Periodic minorants for the fluxonium potential 0.5φ² − 16 cos φ

A Josephson junction shunted by an inductor, at zero flux, has H = 4n² + V in units of its charging energy, with V = 0.5φ² − 16 cos φ. Here n = −i d/dφ, and φ runs over the whole line. Bound the two lowest levels, E₀ and E₁.

Bounds, including those on π² and E₁ − E₀, are rounded outwards (lower ones down, upper ones up). Gaps come from the printed numbers.

Replacing the cosine by −16 leaves an oscillator of frequency √8, so E₀ ≥ −14.59 and E₁ ≥ −11.76. To do better, take a whole number M, put z = cos(φ/M), and keep the first J of the positive terms in φ² = M²[2(1 − z) + (1/3)(1 − z)² + (4/45)(1 − z)³ + …], for |φ| ≤ πM. Neumann cuts at ±πM only lower the levels, so in each parity the lesser of the inner level and the least V outside is a lower bound. With M = 3, V > 28.1 outside, as π² > 9.8, and J = 1 gives V ≥ −64z³ + 39z + 9 inside. The inner problem's lowest even and odd states ψ have the sign of a factor G, so μₜ = ∫zᵗGψ dφ are moments of a positive measure (Handy and Bessis). Write (H − E)Gh(z) = GR, with primes for d/dz. Then ∫GRψ dφ = 0 is their recursion.
For E₀, with G = 1 and μ₀ = 1:
  R = ((4/9)z² − 4/9)h″ + (4/9)zh′ + (−64z³ + 39z + 9 − E)h
  −64μₜ₊₃ + 39μₜ₊₁ + [(1/9)(4t² + 81) − E]μₜ − (4/9)t(t − 1)μₜ₋₂ = 0
  μ₃ = (9 − E + 39μ₁)/64
  μ₄ = (85μ₁ − 9Eμ₁ + 351μ₂)/576
  μ₅ = (2647 − 351E + 13689μ₁ + 6208μ₂ − 576Eμ₂)/36864
At E = −10.6,
  h = z⁷ − 2z⁶ − z⁵ + 6.4z⁴ − 7.77z³ + 4.67z² − 1.5083z + 0.2183
  h′ = 7z⁶ − 12z⁵ − 5z⁴ + 25.6z³ − 23.31z² + 9.34z − 1.5083
  h″ = 42z⁵ − 60z⁴ − 20z³ + 76.8z² − 46.62z + 9.34
  R = −64z¹⁰ + 128z⁹ + 103z⁸ − (4016/9)z⁷ + 387.08z⁶ − (22198/225)z⁵ − (199823/22500)z⁴ − (142297/22500)z³ + (618947/90000)z² − (449701/450000)z + 28703/225000
R is positive for −1 < z < 1, with minimum 4.7×10⁻⁵ at z ≈ 0.935. As h > 0 too, the local energy E + R/h exceeds E, and E₀ > −10.6 (Barta).
For E₁, with G = sin(φ/6) and μ₀ = 1:
  R = ((4/9)z² − 4/9)h″ + ((8/9)z + 4/9)h′ + (−64z³ + 39z + 82/9 − E)h
  −64μₜ₊₃ + 39μₜ₊₁ + [(2/9)(2t² + 2t + 41) − E]μₜ + (4/9)tμₜ₋₁ − (4/9)t(t − 1)μₜ₋₂ = 0
  μ₃ = (82 − 9E + 351μ₁)/576
  μ₄ = (4 + 90μ₁ − 9Eμ₁ + 351μ₂)/576
  μ₅ = (2686 − 351E + 14201μ₁ + 6784μ₂ − 576Eμ₂)/36864
At E = −2,
  h = z⁷ + 20z⁶ − 25z⁵ − 20z⁴ + 34z³ − 13.66z + 4.65
  h′ = 7z⁶ + 120z⁵ − 125z⁴ − 80z³ + 102z² − 13.66
  h″ = 42z⁵ + 600z⁴ − 500z³ − 240z² + 204z
  R = −64z¹⁰ − 1280z⁹ + 1639z⁸ + 2096z⁷ − (7657/3)z⁶ − (12208/9)z⁵ + (332554/225)z⁴ + (20168/45)z³ − 380.74z² − (21971/300)z + 10259/225
R is positive for −1 < z < 1, with minimum 0.0022 at z ≈ 0.864. Also h > 0, so E₁ > −2.

The table has the best bounds found for other M and J too, each with an exactly checked h. Diagonalization guides the choice of M, E and the highest moment, and the times leave out the lower orders run first. The gap is from E₀'s lower bound to its best upper bound, which is given below, relative to E₁ − E₀ ≈ 10.6.

M | J | highest moment in either parity | E₀ ≥ | E₁ ≥ | gap | seconds
3 | 1 | 24 | −10.4163 | 0.203 | 2.0×10⁻⁴ | 0.5
3 | 2 | 24 | −10.414261 | 0.21454 | 5.7×10⁻⁶ | 0.6
4 | 1 | 32 | −10.4154 | 0.2083 | 1.1×10⁻⁴ | 1
4 | 3 | 32 | −10.41420097 | 0.2150862 | 5.8×10⁻⁸ | 1
5 | 4 | 40 | −10.4142031 | 0.21509476 | 2.6×10⁻⁷ | 2
6 | 6 | 48 | −10.41420058 | 0.215095201 | 2.1×10⁻⁸ | 4

For M = 4 and J = 3 the potential is (−5760z⁴ − 32z³ + 5976z² − 1056z + 152)/45. Moments up to z⁴, z⁸, z¹², z¹⁶, z²⁰, z²⁴ and z³² give E₀ ≥ −16.1, −11.18, −10.54, −10.425, −10.41490, −10.414237 and −10.41420097.

From above, a Gaussian of variance v, and φ times it, have the energies
  1/v + 0.5v − 16 exp(−0.5v)
  3/v + 1.5v − 16(1 − v) exp(−0.5v)

oscillator states of each parity | v | E₀ ≤ | E₁ ≤
1 | 0.4 | −10.399 | 0.241
4 | 0.4 | −10.414184 | 0.21546
12 | 0.4 | −10.41420036 | 0.21509571
45 | 0.6 | −10.41420036 | 0.215095293

So the best bounds put the transition energy E₁ − E₀ in [10.629295561, 10.629295873].